Bounds on the magnetization curve of the spin-1 Heisenberg antiferromagnet on the Shastry–Sutherland lattice, J = (1, 1)

Spins 1 sit on the infinite Shastry–Sutherland lattice (a square lattice with orthogonal diagonal dimers, equivalent to the tiling 3².4.3.4). Its 2D cell has four sites (A1 to A4), and A2(−1,0) is A2 shifted by (−1,0) cells. Each cell's ten bonds form two symmetry classes:
class 1, J₁ = 1: A1–A2, A1–A2(−1,0), A1–A3, A1–A3(0,1), A2–A4, A2–A4(0,1), A3–A4, A3–A4(−1,0) (making a connected net)
class 2, J₂ = 1: A1–A4(−1,1), A2–A3 (making dimers)
H = Σ J Sᵢ·Sⱼ − h Σ Sᶻᵢ counts each bond once, with ħ = 1. Bound the ground-state energy per site e at every h ≥ 0, and the field h* at which all spins become polarized.

Decimal bounds and ranges are rounded outwards (lower ends down, upper ends up). Gaps come from the rounded bounds.

Let c₁, c₂ be the mean of ⟨S·S⟩ over each class, and m that of ⟨Sᶻ⟩. Then e = 2c₁ + (1/2)c₂ − hm. A piece with total spin T has Tᶻ ≤ T, so any rising line under its levels, plotted against T, is an operator inequality in Tᶻ. Averaged over the piece's symmetry copies, it holds for these means in any state. S₁, S₂, … are a piece's spins as listed, and a sum of spins shares its letter with its quantum number.

The bond A1–A2 has levels −2, −1, 1 at T = 0, 1, 2, so c₁ ≥ max[−2, 2m − 2, 4m − 3].
The bond A1–A4(−1,1) likewise gives c₂ ≥ max[−2, 2m − 2, 4m − 3].
(a) On the triangle {A1, A2, A3}, T = S₁+S₂+S₃ gives S₁·S₂ + S₁·S₃ + S₂·S₃ = (1/2)T(T+1) − 3. Its lowest level for each T is −3, −2, 0, 3 at T = 0, 1, 2, 3, and Tᶻ averages to 3m. So
  2c₁ + c₂ ≥ max[−3, 3m − 3, 6m − 4, 9m − 6].
(b) On the square {A1, A4, A2, A3} (opposite corners first), K = S₁+S₂, L = S₃+S₄ and T = K+L give K·L = (1/2)T(T+1) − (1/2)L(L+1) − (1/2)K(K+1). Its lowest level for each T is −6, −5, −3, 0, 4 at T = 0, 1, 2, 3, 4, and Tᶻ averages to 4m. So
  4c₁ ≥ max[−6, 4m − 6, 8m − 7, 12m − 9, 16m − 12].
(c) On the 5-site piece {A1, A2(−1,0), A3(0,1), A2, A3}, K = S₄+S₅, L = S₂+S₃+K and T = S₁+L give 2S₁·L + S₄·S₅ = T(T+1) − L(L+1) + (1/2)K(K+1) − 4. Its lowest level for each T is −6, −8, −9, −9, −1, 9 at T = 0, 1, 2, 3, 4, 5, and Tᶻ averages to 5m. So
  8c₁ + c₂ ≥ max[−9, 40m − 33, 50m − 41].

Minimizing e under these, with c₁ ≤ 1, c₂ ≤ 1 and |m| ≤ 1, gives a broken line:
h | optimal c₁, c₂ | optimal m | e ≥
0 to 1 | −1, −1 | 0 | −5/2
1 to 7/2 | −23/20, 1/5 | 3/10 | −11/5 − (3/10)h
7/2 to 5 | −13/12, 1/6 | 1/3 | −25/12 − (1/3)h
5 to 6 | −3/4, 1/2 | 1/2 | −5/4 − (1/2)h
6 to 15/2 | −1/4, 1/2 | 2/3 | −1/4 − (2/3)h
15/2 to 17/2 | 0, 3/4 | 3/4 | 3/8 − (3/4)h
above 17/2 | 1, 1 | 1 | 5/2 − h
As e is concave in h, and its slope is at least −1, only the corners need proof, each by a positive combination of the inequalities. For example:
  h = 0: e = (1/3)(2c₁ + c₂) + (1/6)(8c₁ + c₂) ≥ −1 − 3/2 = −5/2
  h = 5: e = (1/2)(2c₁ + c₂ − 6m) + (c₁ − 2m) ≥ −2 − 7/4 = −15/4
  h = 17/2: e = (c₁ − 4m) + (1/2)(2c₁ + c₂ − 9m) ≥ −3 − 3 = −6

Trial states give upper bounds. In the cone state the spins have azimuth 0° at A1, 180° at A2, 180° at A3, 0° at A4 in every cell, and one polar angle θ. So e ≤ −(3/2) sin²θ + (5/2) cos²θ − h cos θ, which is least at cos θ = (1/8)h, up to 1.
State 1 has A1 and A4 down and the rest up: c₁ = −1, c₂ = 1 and m = 0, so e ≤ −3/2.
State 2 has all spins up: c₁ = 1, c₂ = 1 and m = 1, so e ≤ 5/2 − h.

The pieces are added one at a time below. Gaps are relative to 1.500, the size of the trial energy at h = 0. The last column is what the inequalities allow once e is at most the trial energy, before that is rounded.
h | e ≥ from bonds | with (a) | with (b) | with (c) | e ≤ | gap | m over its saturated value
0 | −5.000 | −3.500 | −3.000 | −2.500 | −1.500 (state 1) | 67% | ≤ 0.45
2 | −5.000 | −3.500 | −3.000 | −2.800 | −1.750 (cone) | 70% | ≤ 0.63
4 | −5.000 | −3.667 | −3.417 | −3.417 | −2.500 (cone) | 61% | ≤ 0.78
6 | −5.500 | −4.500 | −4.250 | −4.250 | −3.750 (cone) | 33% | 0.25 to 0.90
8 | −6.500 | −5.667 | −5.625 | −5.625 | −5.500 (state 2) | 8.3% | 0.62 to 1.00

Above h = 17/2 the lower bound equals the polarized state's energy, so h* ≤ 17/2. The cone is lower than that state up to h = 8. So 8.000 ≤ h* ≤ 8.500.